Choosing moments to bound the energy of the anion of heptazine in the Hubbard model

The neutral parent is C₆H₃N₇, with the SMILES C1=NC2=NC=NC3=NC=NC(=N1)N23. Its 13 heavy atoms, numbered in that order, have one π orbital each, and the 15 bonds are 1–2–…–12, 1–12, 3–13, 7–13 and 11–13. The Hamiltonian is H = −t Σ hᵢⱼ + Σ εᵢnᵢ + U Σ nᵢ↑nᵢ↓, where hᵢⱼ = Σσ (c†ᵢσ cⱼσ + h.c.) hops along a bond. Here t = 1 and U = 3, so energies are in units of t. The site energy εᵢ is −0.5 on nitrogens 2, 4, 6, 8, 10 and 12, −3 on nitrogen 13, and 0 elsewhere.

E₀ is the lowest energy of this finite lattice model with 15 π electrons. Which of nine families of constraints raise a lower bound on it most cheaply?

Bounds are rounded outwards (lower ones down, upper ones up). Unless stated otherwise, gaps and percentages come from the printed numbers.

The Hückel levels are −3.926, −2 (twice), −1.946, −1.281 (twice), −0.500, 0.398, 0.781 (twice), 1.500 (twice) and 1.973, so 15 free electrons leave an open shell, with one in the orbital at 0.398, at a total of −25.47. With the interaction, the best determinant found gives E₀ ≤ −12.238, and a matrix-product state of bond dimension 200 gives E₀ ≤ −13.598. Their difference, 1.360, serves as the correlation energy.

A ground state chosen with total Sᶻ = ½ makes the matrix ⟨A†B⟩ positive semidefinite for A, B in any list of operators, and has ⟨A†(Σnᵢ − 15)⟩ = ⟨A†(Sᶻ − ½)⟩ = 0, so the least ⟨H⟩ under these conditions is a lower bound. The first list has 1, cᵢσ, nᵢ, nᵢ↑nᵢ↓, cᵢ↑cᵢ↓, the spins Sᵢ and their adjoints. Averaging over the six permutations of the atoms that preserve H leaves 218 unknown moments, and the bound is −19.277. No state has the optimal moments found. They make atom 3 empty, single and double with probabilities p₀ = 0.000, p₁ = 1.000 and p₂ = 0.000, for which Cauchy–Schwarz limits √(⟨h₂₃⟩² + ⟨h₃₄⟩² + ⟨h₃,₁₃⟩²) to √(8p₁)(√p₀ + √p₂) = 0.00, yet they have √(1.210² + 1.210² + 0.526²) = 1.79.

At atom 3 the equations of motion are
  [c₃↑, H] = −c₂↑ − c₄↑ − c₁₃↑ + 3n₃↓c₃↑,
  [n₃↓c₃↑, H] = 3n₃↓c₃↑ − (n₃↓c₂↑ − S⁻₃c₂↓ + c†₂↓c₃↑c₃↓) − (n₃↓c₄↑ − S⁻₃c₄↓ + c†₄↓c₃↑c₃↓) − (n₃↓c₁₃↑ − S⁻₃c₁₃↓ + c†₁₃↓c₃↑c₃↓).
They suggest some of these nine candidates, each taken together with adjoints, spin-rotated images and i ↔ j:
- Hubbard operators: nᵢ↓cᵢ↑ on the 13 atoms
- bond hops: c†ᵢσ cⱼσ′ on the 15 bonds
- spin-dressed electrons: Sᶻᵢcⱼ↑ + S⁻ᵢcⱼ↓ on the 15 bonds
- pair-dressed holes: c†ⱼ↓cᵢ↑cᵢ↓ on the 15 bonds
- electron triples: cᵢ↑cᵢ↓cⱼ↑ on the 15 bonds
- assisted hops: Σσ (nᵢ,−σ − ½)c†ᵢσ cⱼσ on the 15 bonds
- distant spin dressings: Sᶻᵢcₖ↑ + S⁻ᵢcₖ↓ on the 21 pairs i, k two bonds apart
- distant pairs: cᵢσ cₖσ′ on the 21 pairs i, k two bonds apart
- three-site density matrices: ρ ⪰ 0 on the 21 connected triples

Each round tries every candidate left. The table gives the share of the remaining gap that it closes, and in brackets the moments that it adds. Of those that close at least 2% and a third of the round's largest share, the best per added moment is kept. A row ends when its family is kept. Nothing tried in round 6 reaches 2%, so we stop there. Figures for sets whose bounds aren't printed use unrounded values.

candidate | round 1 | round 2 | round 3 | round 4 | round 5 | round 6
Hubbard operators | 81% (92)
bond hops | 71% (450) | 2% (438) | 1% (405) | 0.5% (348) | 0.2% (348) | 1% (318)
spin-dressed electrons | <0.1% (289) | 51% (383)
pair-dressed holes | 42% (267) | 4% (367) | 3% (609) | 13% (512)
electron triples | 0% (190) | 0% (178) | 0% (168) | <0.1% (120) | 0.2% (120) | 0.2% (120)
assisted hops | 37% (352) | 0% (329) | <0.1% (329) | 0.4% (246) | 0.1% (246) | 0.1% (236)
distant spin dressings | <0.1% (478) | 26% (598) | 24% (993) | 20% (944) | 22% (1261)
distant pairs | 1% (322) | 0% (308) | 0.1% (308) | 0% (301) | 0% (281) | 0% (251)
three-site density matrices | 71% (660) | 28% (618) | 14% (523)

round | added | moments | largest block | seconds for the kept set | E₀ ≥ | gap/correlation energy
1 | Hubbard operators | 310 | 23 | 0.07 | −14.665 | 78%
2 | spin-dressed electrons | 693 | 32 | 0.4 | −14.117 | 38%
3 | three-site density matrices | 1216 | 32 | 1.4 | −14.046 | 33%
4 | pair-dressed holes | 1728 | 48 | 2.8 | −13.987 | 29%
5 | distant spin dressings | 2989 | 69 | 11 | −13.902 | 22%

The spin-dressed electrons work together with the Hubbard operators: they raise the bound by 0.002 in round 1, but by 0.548 in round 2. Once the Hubbard operators are in, the gain from bond hops falls from 4.017 to 0.025. Leaving one family out of the final set multiplies its gap by 2.1 (Hubbard operators), 1.55 (spin-dressed electrons), 1.24 (three-site density matrices), 1.18 (pair-dressed holes) and 1.28 (distant spin dressings).

Here are some uncertified moments of the optima found, beside the symmetry-averaged trial state's. Spin correlations are left out where the energy needn't fix them yet.

moment | round 1 | round 2 | round 5 | trial state
⟨n₁⟩ | 1.069 | 1.039 | 1.034 | 1.026
⟨n₂⟩ | 1.162 | 1.180 | 1.186 | 1.196
⟨n₃⟩ | 1.035 | 1.022 | 1.017 | 1.001
⟨n₁₃⟩ | 1.716 | 1.736 | 1.730 | 1.741
⟨n₁↑n₁↓⟩ | 0.166 | 0.153 | 0.155 | 0.161
⟨n₂↑n₂↓⟩ | 0.214 | 0.246 | 0.256 | 0.275
⟨n₃↑n₃↓⟩ | 0.152 | 0.159 | 0.163 | 0.164
⟨n₁₃↑n₁₃↓⟩ | 0.719 | 0.741 | 0.735 | 0.747
⟨h₁₂⟩ | 1.119 | 1.104 | 1.096 | 1.109
⟨h₂₃⟩ | 1.054 | 1.071 | 1.080 | 1.094
⟨h₃,₁₃⟩ | 0.624 | 0.590 | 0.593 | 0.561
⟨S₁·S₂⟩ | – | −0.274 | −0.247 | −0.232
⟨S₂·S₃⟩ | – | −0.252 | −0.228 | −0.217
⟨S₃·S₁₃⟩ | – | −0.026 | −0.028 | −0.023

The mean occupations per one-electron orbital, each rounded on its own, are:

level | round 1 | round 2 | round 5 | trial state
−3.926 | 1.992 | 1.979 | 1.977 | 1.976
−2.000 | 1.956 | 1.915 | 1.909 | 1.907
−1.946 | 1.993 | 1.926 | 1.917 | 1.923
−1.281 | 1.860 | 1.873 | 1.886 | 1.870
−0.500 | 1.440 | 1.720 | 1.765 | 1.903
0.398 | 0.833 | 0.938 | 0.946 | 0.996
0.781 | 0.392 | 0.296 | 0.251 | 0.173
1.500 | 0.125 | 0.102 | 0.110 | 0.108
1.973 | 0.074 | 0.063 | 0.082 | 0.085

With the multipliers checked in interval arithmetic, the families kept give −13.902 ≤ E₀ ≤ −13.598.